Three strictly correlated electrons in a row of two model atoms

On a continuous line, the density ρ is a sum of normalized peaks, with weights 2.25 for exp(−2|x|) and 0.75 for exp(−2|x − 3|). Pairs at distance d repel with w = 1/d. V is the least mean repulsion of any plan, a joint distribution of the three positions with density ρ.

Bounds on the repulsion are rounded outwards (lower ones down, upper ones up), but the terms of a sum to the nearest. Gaps come from the printed numbers.

Let N(x) be the mean number to the left of x. For falling, convex w, Seidl's plan is optimal (Colombo, De Pascale and Di Marino): draw t uniformly from (0, 1), and put the electrons where N(x) = t, t + 1 and t + 2. It keeps the count in every interval as steady as whole numbers allow. Here the electrons' territories meet at x = −0.06 and 0.74.

To bound its energy, cut t into K equal slices. Since w is convex, a pair's mean repulsion in a slice is at least w at its mean distance (Jensen), and at most the chord of w there, drawn across all distances that the positions' ranges allow (w at the least, if they are unbounded). For K = 5, with the chords from unrounded positions:
t | ranges of the positions | mean positions | repulsion ≥ | ≤
0 to 0.2 | −∞ to −0.86, −0.06 to 0.03, 0.74 to 1.42 | −1.36, −0.01, 1.02 | 0.741 + 0.420 + 0.971 ≥ 2.13 | 2.97
0.2 to 0.4 | −0.86 to −0.52, 0.03 to 0.14, 1.42 to 2.56 | −0.671, 0.085, 2.073 | 1.323 + 0.364 + 0.503 ≥ 2.19 | 2.41
0.4 to 0.6 | −0.52 to −0.31, 0.14 to 0.27, 2.56 to 2.97 | −0.41, 0.20, 2.79 | 1.639 + 0.313 + 0.386 ≥ 2.33 | 2.47
0.6 to 0.8 | −0.31 to −0.17, 0.27 to 0.46, 2.97 to 3.32 | −0.239, 0.359, 3.125 | 1.672 + 0.297 + 0.362 ≥ 2.33 | 2.47
0.8 to 1 | −0.17 to −0.06, 0.46 to 0.74, 3.32 to ∞ | −0.11, 0.59, 3.82 | 1.429 + 0.254 + 0.310 ≥ 1.99 | 2.24

Averaging over the slices, with the last upper bound standing for V in gap/V:
K | V ≥ | V ≤ | gap/V | time
1 | 1.99 | no bound | – | <0.01 s
2 | 2.08 | 4.13 | 92% | <0.01 s
5 | 2.194 | 2.512 | 14% | 0.02 s
20 | 2.2213 | 2.2492 | 1.3% | 0.05 s
100 | 2.22417 | 2.22645 | 0.10% | 0.2 s
500 | 2.224399 | 2.224645 | 0.011% | 1 s

The dual certificate is the Kantorovich potential u, whose slope at x is the leftward force from the other electrons when one is at x. With u(−∞) = 0, uncertified and from unrounded positions:
x | ρ | N(x) | the others | u′ | u
−2 | 0.041 | 0.021 | 0.0, 0.8 | 0.39 | 0.88
−1.5 | 0.11 | 0.056 | 0.0, 0.9 | 0.64 | 1.13
−1 | 0.30 | 0.152 | 0.0, 1.2 | 1.19 | 1.57
−0.5 | 0.83 | 0.414 | 0.1, 2.6 | 2.49 | 2.44
0 | 2.3 | 1.126 | −1.1, 1.1 | 0.04 | 3.65
0.5 | 0.83 | 1.839 | −0.1, 3.4 | −2.27 | 2.55
1 | 0.32 | 2.105 | −1.2, 0.0 | −1.19 | 1.74
1.5 | 0.15 | 2.213 | −0.8, 0.0 | −0.65 | 1.29
2 | 0.14 | 2.280 | −0.7, 0.1 | −0.41 | 1.04
2.5 | 0.29 | 2.380 | −0.5, 0.1 | −0.29 | 0.87
3 | 0.76 | 2.622 | −0.3, 0.3 | −0.23 | 0.74
3.5 | 0.28 | 2.861 | −0.1, 0.5 | −0.19 | 0.64
4 | 0.10 | 2.949 | −0.1, 0.7 | −0.15 | 0.55
4.5 | 0.038 | 2.981 | −0.1, 0.7 | −0.12 | 0.48

Moving the peaks, with their shapes fixed (K = 200):
centres | V ≥ | V ≤
0, 1.5 | 2.7930 | 2.7941
0, 2.25 | 2.42063 | 2.42156
0, 4.5 | 2.03738 | 2.03817
0, 6 | 1.94929 | 1.95009